Lowest level of a quantum-well structure with 250 meV barriers

In this cross-section the outer rectangles reach to infinity. The inner columns are 5, 6 and 8 nm wide, and the inner rows, from the top, 8 and 8 nm high.

  1   [2]  [3]   4    5
  6   [7]  [8]  [9] [10]
 11   12  [13] [14]  15
 16   17   18   19   20

Brackets mark the well material, with V = 0 and effective mass m = 0.045. Elsewhere V = 250 meV and m = 0.08. Bound the lowest level E of −∇·c∇ + V in the plane, where c = (38.1/m) meV·nm², and its binding energy below the continuum of the quantum wells. Where is the coarse lower bound's slack?

Bounds, including those on the binding energy, are rounded outwards (lower ones down, upper ones up). Gaps and binding energies come from the printed bounds.

In meV and nm, c = 846.7 in the well and 476.3 outside. Motion along any one column or row costs at least that line's one-dimensional lowest level ε.

line | well widths | ε ≥
column 1, 6, 11, 16 | no well | 250
column 2, 7, 12, 17 | unbounded | 0
column 3, 8, 13, 18 | unbounded | 0
column 4, 9, 14, 19 | 16 nm | 19.1
column 5, 10, 15, 20 | 8 nm | 50.6
row 1, 2, 3, 4, 5 | 11 nm | 33.2
row 6, 7, 8, 9, 10 | unbounded | 0
row 11, 12, 13, 14, 15 | 14 nm | 23.4
row 16, 17, 18, 19, 20 | no well | 250

The outermost lines put the continuum's edge between 33.2325 and 33.2326. With ε as the potential along the other axis, and the smaller c throughout, the adiabatic bound is E ≥ 14.5 by columns and 16.2 by rows. Hard walls around an 11 nm strip give E ≤ 846.7×π²/121 ≤ 69.1, too high to show binding.

Hersch's method gives each shared border its own number p, and adds p∫ψ² over that border to the energy on one side and −p∫ψ² on the other, which changes nothing in total. Each rectangle then separates into intervals with these Robin coefficients at their ends (c∂ψ/∂n + pψ = 0), and E is at least the lowest rectangle's level. The table gives each interval's two coefficients and its ground state, with rounded constants and coordinates measured within the rectangle, and adds up the exact levels, each rounded down.

rectangle | x ends: ground state | y ends: ground state | level ≥
1 | (open, −320): exp(0.672x) | (−15, open): exp(−0.0315y) | 250 − 215.1 − 0.5 = 34.4
2 | (320, −25): sin(0.190x + 0.47) | (−35, open): exp(−0.0413y) | 30.6 − 1.5 = 29.1
3 | (25, 255): sin(0.192(6−x) + 0.57) | (−50, open): exp(−0.0591y) | 31.3 − 3.0 = 28.3
4 | (−255, 0): cosh(0.536(8−x)) | (−200, open): exp(−0.420y) | 250 − 136.7 − 84.0 = 29.3
5 | (0, open): 1 | (−320, open): exp(−0.672y) | 250 − 215.1 = 34.9
6 | (open, −335): exp(0.703x) | (270, 15): sin(0.180y + 0.31) | 250 − 235.7 + 15.3 = 29.6
7 | (335, −90): sin(0.103x + 0.25) | (185, 35): cos(0.153y − 0.96) | 8.9 + 19.8 = 28.7
8 | (90, 20): cos(0.138x − 0.66) | (60, 50): cos(0.122y − 0.53) | 16.0 + 12.6 = 28.6
9 | (−20, 115): cos(0.0909x + 0.25) | (45, 200): cos(0.161y − 0.32) | 6.9 + 22.0 = 28.9
10 | (−115, open): exp(−0.136x) | (205, 320): sin(0.230(8−y) + 0.55) | −15.7 + 44.6 = 28.9
11 | (open, −175): exp(0.367x) | (75, −270): cosh(0.567y + 0.29) | 250 − 64.4 − 153.2 = 32.4
12 | (175, −265): cosh(0.557x + 0.79) | (110, −185): cosh(0.389y + 0.68) | 250 − 148.0 − 72.1 = 29.9
13 | (265, −15): sin(0.164x + 0.48) | (335, −60): sin(0.0815y + 0.20) | 22.6 + 5.6 = 28.2
14 | (15, 250): sin(0.152(8−x) + 0.47) | (335, −45): sin(0.105y + 0.26) | 19.4 + 9.4 = 28.8
15 | (−250, open): exp(−0.525x) | (90, −205): cosh(0.431y + 0.47) | 250 − 131.3 − 88.4 = 30.3
16 | (open, −315): exp(0.661x) | (open, −75): exp(0.157y) | 250 − 208.4 − 11.9 = 29.7
17 | (315, −305): sinh(0.640x + 2.1) | (open, −110): exp(0.231y) | 250 − 195.4 − 25.5 = 29.1
18 | (305, −15): sin(0.187x + 0.28) | (open, −335): exp(0.703y) | 250 + 16.5 − 235.7 = 30.8
19 | (15, 310): sin(0.183(8−x) + 0.27) | (open, −335): exp(0.703y) | 250 + 16.0 − 235.7 = 30.3
20 | (−310, open): exp(−0.651x) | (open, −90): exp(0.189y) | 250 − 201.8 − 17.1 = 31.1

Hence E ≥ 28.2, set by rectangle 13. Subdividing tightens this. Each row below uses the optimal p on its grid for the lower bound, and Rayleigh–Ritz with piecewise biquadratic functions for the upper one. Those end in exponential tails.

parts per inner side | per open side | numbers p | lower | upper | gap/binding | time
1 | 1 | 31 | 28.83 | 34.07 | 204% | 7 ms
2 | 2 | 142 | 30.17 | 31.06 | 35% | 20 ms
4 | 4 | 604 | 30.52 | 30.69 | 6.6% | 60 ms
8 | 8 | 2488 | 30.622 | 30.661 | 1.5% | 0.3 s
16 | 17 | 10676 | 30.6490 | 30.6585 | 0.37% | 1.8 s

It binds by 2.5740 to 2.5836 meV (the table divides by the first), where the adiabatic bound allows 17.1 and the certificate 5.1.

With undivided rectangles, the best p makes all 20 levels equal, and their Lagrange multipliers act as probabilities. On the best trial state the 20 inequalities have a total slack of 30.6585 − 28.83 ≈ 1.8. The shares, uncertified, are:

rectangle | multiplier | trial probability | slack
8 | 19.4% | 20.7% | 13.8%
9 | 19.0% | 18.3% | 8.2%
3 | 17.9% | 17.0% | 9.0%
2 | 12.1% | 11.4% | 1.5%
14 | 11.0% | 11.0% | 1.2%
13 | 7.6% | 8.3% | 3.0%
7 | 5.9% | 6.7% | 3.4%
10 | 4.0% | 3.2% | 2.4%
4 | 1.1% | 1.3% | 40.7%
1 | 0.6% | 0.5% | <0.1%
12 | 0.4% | 0.5% | 7.4%
15 | 0.4% | 0.4% | 8.2%
the other eight together | 0.6% | 0.7% | 1.2%